Nucleation of superconductivity at a surface in a stepped magnetic field

The linearized Ginzburg–Landau operator H = −∂²/∂x² + (−i∂/∂y − A(x))² acts in the continuum half-plane, with ∂ψ/∂x = ½ψ at x = 0. The field B = A′ is 0.5 for 0 < x < 1.5 and 1 for x > 1.5, and A(0) = 0. Enclose E, the bottom of the spectrum.

Bounds are rounded outwards (lower ones down, upper ones up), and the least values of G and the parabolas' minima are rounded down. Gaps come from the printed numbers.

Here A = ½x and x − 0.75 in turn. For ψ = e^(iky)f(x), the potential for f is (A − k)², with lowest level E(k).

From above, take f = 21 + 8x − 4x² on 0 < x < 3.5, and 0 elsewhere.
x | ∫f² | ∫f′² | ∫Af² | ∫A²f²
0 to 1.5 | 4329/5 | 24 | 27027/80 | 95337/560
1.5 to 3.5 | 7936/15 | 992/3 | 10624/15 | 109232/105
The best k is ⟨A⟩ ≈ 0.7500, with energy 0.2543 + 0.8679 − 0.5625 + 0.1581 (the last from the boundary), so E ≤ 0.718.

At k = 0.6, for any continuous F, expanding ∫(f′ + Ff)² ≥ 0 bounds E(k) by the least of G = F′ − F² + (A − 0.6)².
x | F | G | least
0 to 0.25 | −0.5 + 0.52x | 0.63 − 0.08x − 0.0204x² | 0.608
0.25 to 0.5 | −0.5 + 0.52x | 0.63 − 0.08x − 0.0204x² | 0.584
0.5 to 0.75 | −0.52 + 0.56x | 0.6496 − 0.0176x − 0.0636x² | 0.600
0.75 to 1 | −0.55 + 0.6x | 0.6575 + 0.06x − 0.11x² | 0.607
1 to 1.25 | −0.59 + 0.64x | 0.6519 + 0.1552x − 0.1596x² | 0.596
1.25 to 1.5 | −0.69 + 0.72x | 0.6039 + 0.3936x − 0.2684x² | 0.590
1.5 to 1.75 | −0.75 + 0.76x | 2.02 − 1.56x + 0.4224x² | 0.583
1.75 to 2 | −0.82 + 0.8x | 1.9501 − 1.388x + 0.36x² | 0.612
2 to 2.25 | −0.82 + 0.8x | 1.9501 − 1.388x + 0.36x² | 0.614
2.25 to 2.5 | −0.73 + 0.76x | 2.0496 − 1.5904x + 0.4224x² | 0.609
above 2.5 | −1.08 + 0.9x | 1.5561 − 0.756x + 0.19x² | 0.853
The boundary term has the right sign, as F(0) = −0.5 ≥ −0.5, so E(0.6) ≥ 0.583, against an uncertified estimate of 0.628.

Outside −2.5 ≤ k ≤ 3.25, |A − k| ≥ 2.5 for 0 ≤ x ≤ 1.5. Any zero of A − k then has 2.5 magnetic lengths of uniform field on each side. Cut out with Neumann ends, that oscillator starts above 0.98|B|, and the potential is higher everywhere else, so E(k) ≥ 0.98. In between, E(k) − k² is a minimum of functions linear in k, so it's concave and lies above its chords. Fine step potentials bound E(k) at each node:
k | E(k) ≥ | parabola below E back to the last node (rounded) | its minimum
−2.5 | 8.830 | – | –
0.3 | 0.694 | k² − 0.7057k + 0.8157 | 0.694 at 0.3
0.6 | 0.628 | k² − 1.1200k + 0.9400 | 0.626 at 0.56
0.7 | 0.631 | k² − 1.2700k + 1.0300 | 0.626 at 0.64
1 | 0.698 | k² − 1.4767k + 1.1747 | 0.629 at 0.74
1.4 | 0.844 | k² − 2.0350k + 1.7330 | 0.697 at 1.02
2.1 | 0.980 | k² − 3.3057k + 3.5120 | 0.780 at 1.65
3.25 | 0.999 | k² − 5.3335k + 7.7703 | 0.658 at 2.67
The weakest stretch, 0.3 to 0.6, gives E ≥ 0.626.

Finite elements at k = 0.621 give E ≤ 0.628063. Adding nodes where the bound is weakest, with each E(k) bounded to five places:
nodes | weakest k | lower | gap/max abs(B) | seconds
2 | 1.06 | −3.9 | 4.5 | 0.4
4 | 0.41 | 0.35 | 0.28 | 0.7
7 | 0.71 | 0.615 | 0.013 | 1
11 | 0.64 | 0.627974 | 8.9e-5 | 2
12 | 0.62 | 0.628011 | 5.2e-5 | 2
With 12 nodes, the parabolas stay above the unrounded upper bound outside [0.6, 0.63], so any minimizing k lies there.

At k = 0.621, ⟨x⟩ ≈ 1.11, ⟨(A − k)²⟩ ≈ 0.209 and E″ ≈ 1.2, and the regions hold 0.7227 and 0.2773 of the state (uncertified). The band dips at least 0.371 below the bulk Landau level 1.